Both bounds from the moments of r₁₂: masses 4/3 and 1 with the repulsion 1/(6r²)

In the 3D continuum, two particles around a fixed centre have, in scaled units,
H = 3p₁²/8 + p₂²/2 − 1/r₁ − 1/r₂ + V, with V = 1/(6r₁₂²).
Bound the lowest energy E.

Final and intermediate bounds are rounded outwards (lower ones down, upper ones up), with their terms rounded in the safe direction and Δ down. Gaps come from the printed bounds.

1. The bare state. Without V the ground state is φ = exp(−4r₁/3 − r₂), at −7/6, and the next level is 3/8 higher. That alone gives E ≥ −1.16667. Convolving the two clouds gives u = r₁₂ the density −(18432u/343 − 1024u²/49)e^(−2u) + (18432u/343 + 768u²/49)e^(−8u/3), so
⟨1/u²⟩ = 800/49 − (18432/343)·ln(4/3) ≈ 0.86718379, ⟨1/u⟩ = 244/343, ⟨u⟩ = 5295/2744, ⟨u²⟩ = 75/16, ⟨u³⟩ ≈ 13.674995, ⟨u⁴⟩ = 23805/512, ⟨u⁵⟩ ≈ 180.39522, ⟨u⁶⟩ ≈ 786.34644.

2. Lower bounds. For any f(u), write ⟨f⟩φ as fφ plus a part orthogonal to φ. A state's overlap with the first is limited by its ⟨V⟩, and with the second by its excitation energy, through Cauchy–Schwarz. So E ≥ −7/6 + Δ whenever 0 < Δ < 3/8 and ⟨f⟩²/Δ ≥ ⟨f²/V⟩ + Var f/(3/8 − Δ).
f = 1 is Bazley's choice: ⟨1/V⟩ ≤ 28.125 allows Δ = 0.03555, so E ≥ −1.13112.
f = 1 − 0.22u: f² = 1 − 0.44u + 0.0484u², ⟨f⟩ ≥ 0.57547, ⟨f²/V⟩ ≤ 5.5250 and Var f ≤ 0.04666. As 0.57547²/0.05838 ≥ 5.5250 + 0.04666/(3/8 − 0.05838), E ≥ −1.10829.
f = 1 − 0.44u + 0.048u²: f² = 1 − 0.88u + 0.2896u² − 0.04224u³ + 0.002304u⁴, ⟨f⟩ ≥ 0.37594, ⟨f²/V⟩ ≤ 1.8604 and Var f ≤ 0.04755. As 0.37594²/0.07009 ≥ 1.8604 + 0.04755/(3/8 − 0.07009), E ≥ −1.09658.

3. Upper bounds. The trial state g(u)φ lies ⟨(7/8)g′² + Vg²⟩/⟨g²⟩ above −7/6.
g = 1: E ≤ −7/6 + 0.14454 ≤ −1.02212.
g = 1 + 0.23u: g² = 1 + 0.46u + 0.0529u² and g′² = 0.0529, so E ≤ −7/6 + (0.04629 + 0.20789)/2.1356 ≤ −1.04764.
g = 1 + 0.34u − 0.03u²: g² = 1 + 0.68u + 0.0556u² − 0.0204u³ + 0.0009u⁴ and g′² = 0.1156 − 0.0408u + 0.0036u², so E ≤ −7/6 + (0.04703 + 0.22857)/2.3356 ≤ −1.04866.

Result: −1.09658 ≤ E ≤ −1.04866. Relative to the trial energy's rise above step 1, 0.11801, the gaps are 69.9% (constant f), 50.5% (linear f) and 40.6% (quadratic f).

Second case. Two particles around a fixed centre have, in scaled units,
H = 3p₁²/8 + p₂²/2 − 1/r₁ − 1/r₂ + V, with V = 1/(10r₁₂²).

1. The bare state. Without V the ground state is φ = exp(−4r₁/3 − r₂), at −7/6, and the next level is 3/8 higher. That alone gives E ≥ −1.16667. Convolving the two clouds gives u = r₁₂ the density −(18432u/343 − 1024u²/49)e^(−2u) + (18432u/343 + 768u²/49)e^(−8u/3), so
⟨1/u²⟩ = 800/49 − (18432/343)·ln(4/3) ≈ 0.867184, ⟨1/u⟩ = 244/343, ⟨u⟩ = 5295/2744, ⟨u²⟩ = 75/16, ⟨u³⟩ ≈ 13.6750, ⟨u⁴⟩ = 23805/512, ⟨u⁵⟩ ≈ 180.395, ⟨u⁶⟩ ≈ 786.346.

2. Lower bounds. Now E ≥ −7/6 + Δ whenever 0 < Δ < 3/8 and ⟨f⟩²/Δ ≥ ⟨f²/V⟩ + Var f/(3/8 − Δ).
f = 1 is Bazley's choice: ⟨1/V⟩ ≤ 46.875 allows Δ = 0.02133, so E ≥ −1.14534.
f = 1 − 0.23u: f² = 1 − 0.46u + 0.0529u², ⟨f⟩ ≥ 0.55617, ⟨f²/V⟩ ≤ 8.5655 and Var f ≤ 0.05099. As 0.55617²/0.03549 ≥ 8.5655 + 0.05099/(3/8 − 0.03549), E ≥ −1.13118.
f = 1 − 0.45u + 0.05u²: f² = 1 − 0.9u + 0.3025u² − 0.045u³ + 0.0025u⁴, ⟨f⟩ ≥ 0.36602, ⟨f²/V⟩ ≤ 2.9257 and Var f ≤ 0.04816. As 0.36602²/0.04362 ≥ 2.9257 + 0.04816/(3/8 − 0.04362), E ≥ −1.12305.

3. Upper bounds. The trial state g(u)φ lies ⟨(7/8)g′² + Vg²⟩/⟨g²⟩ above −7/6.
g = 1: E ≤ −7/6 + 0.086719 ≤ −1.07994.
g = 1 + 0.13u: g² = 1 + 0.26u + 0.0169u² and g′² = 0.0169, so E ≤ −7/6 + (0.01479 + 0.10691)/1.5809 ≤ −1.08968.
g = 1 + 0.2u − 0.02u²: g² = 1 + 0.4u − 0.008u³ + 0.0004u⁴ and g′² = 0.04 − 0.016u + 0.0016u², so E ≤ −7/6 + (0.01455 + 0.11382)/1.6810 ≤ −1.09030.

Result: −1.12305 ≤ E ≤ −1.09030. Relative to the trial energy's rise above step 1, 0.07637, the gaps are 72.1% (constant f), 53.5% (linear f) and 42.9% (quadratic f).

Third case. Two particles around a fixed centre have, in scaled units,
H = 3p₁²/8 + p₂²/2 − 1/r₁ − 1/r₂ + V, with V = 1/(20r₁₂²).

1. The bare state. Without V the ground state is φ = exp(−4r₁/3 − r₂), at −7/6, and the next level is 3/8 higher. That alone gives E ≥ −1.16667. Convolving the two clouds gives u = r₁₂ the density −(18432u/343 − 1024u²/49)e^(−2u) + (18432u/343 + 768u²/49)e^(−8u/3), so
⟨1/u²⟩ = 800/49 − (18432/343)·ln(4/3) ≈ 0.86718379, ⟨1/u⟩ = 244/343, ⟨u⟩ = 5295/2744, ⟨u²⟩ = 75/16, ⟨u³⟩ ≈ 13.674995, ⟨u⁴⟩ = 23805/512, ⟨u⁵⟩ ≈ 180.39522, ⟨u⁶⟩ ≈ 786.34644.

2. Lower bounds. Now E ≥ −7/6 + Δ whenever 0 < Δ < 3/8 and ⟨f⟩²/Δ ≥ ⟨f²/V⟩ + Var f/(3/8 − Δ).
f = 1 is Bazley's choice: ⟨1/V⟩ ≤ 93.75 allows Δ = 0.01066, so E ≥ −1.15601.
f = 1 − 0.23u: f² = 1 − 0.46u + 0.0529u², ⟨f⟩ ≥ 0.55617, ⟨f²/V⟩ ≤ 17.131 and Var f ≤ 0.05099. As 0.55617²/0.01790 ≥ 17.131 + 0.05099/(3/8 − 0.01790), E ≥ −1.14877.
f = 1 − 0.46u + 0.051u²: f² = 1 − 0.92u + 0.3136u² − 0.04692u³ + 0.002601u⁴, ⟨f⟩ ≥ 0.35141, ⟨f²/V⟩ ≤ 5.3643 and Var f ≤ 0.05052. As 0.35141²/0.02242 ≥ 5.3643 + 0.05052/(3/8 − 0.02242), E ≥ −1.14425.

3. Upper bounds. The trial state g(u)φ lies ⟨(7/8)g′² + Vg²⟩/⟨g²⟩ above −7/6.
g = 1: E ≤ −7/6 + 0.043360 ≤ −1.12330.
g = 1 + 0.06u: g² = 1 + 0.12u + 0.0036u² and g′² = 0.0036, so E ≤ −7/6 + (0.00315 + 0.047808)/1.2484 ≤ −1.12584.
g = 1 + 0.1u − 0.01u²: g² = 1 + 0.2u − 0.01u² − 0.002u³ + 0.0001u⁴ and g′² = 0.01 − 0.004u + 0.0004u², so E ≤ −7/6 + (0.003637 + 0.049804)/1.3163 ≤ −1.12606.

Result: −1.14425 ≤ E ≤ −1.12606. Relative to the trial energy's rise above step 1, 0.04061, the gaps are 73.8% (constant f), 55.9% (linear f) and 44.8% (quadratic f).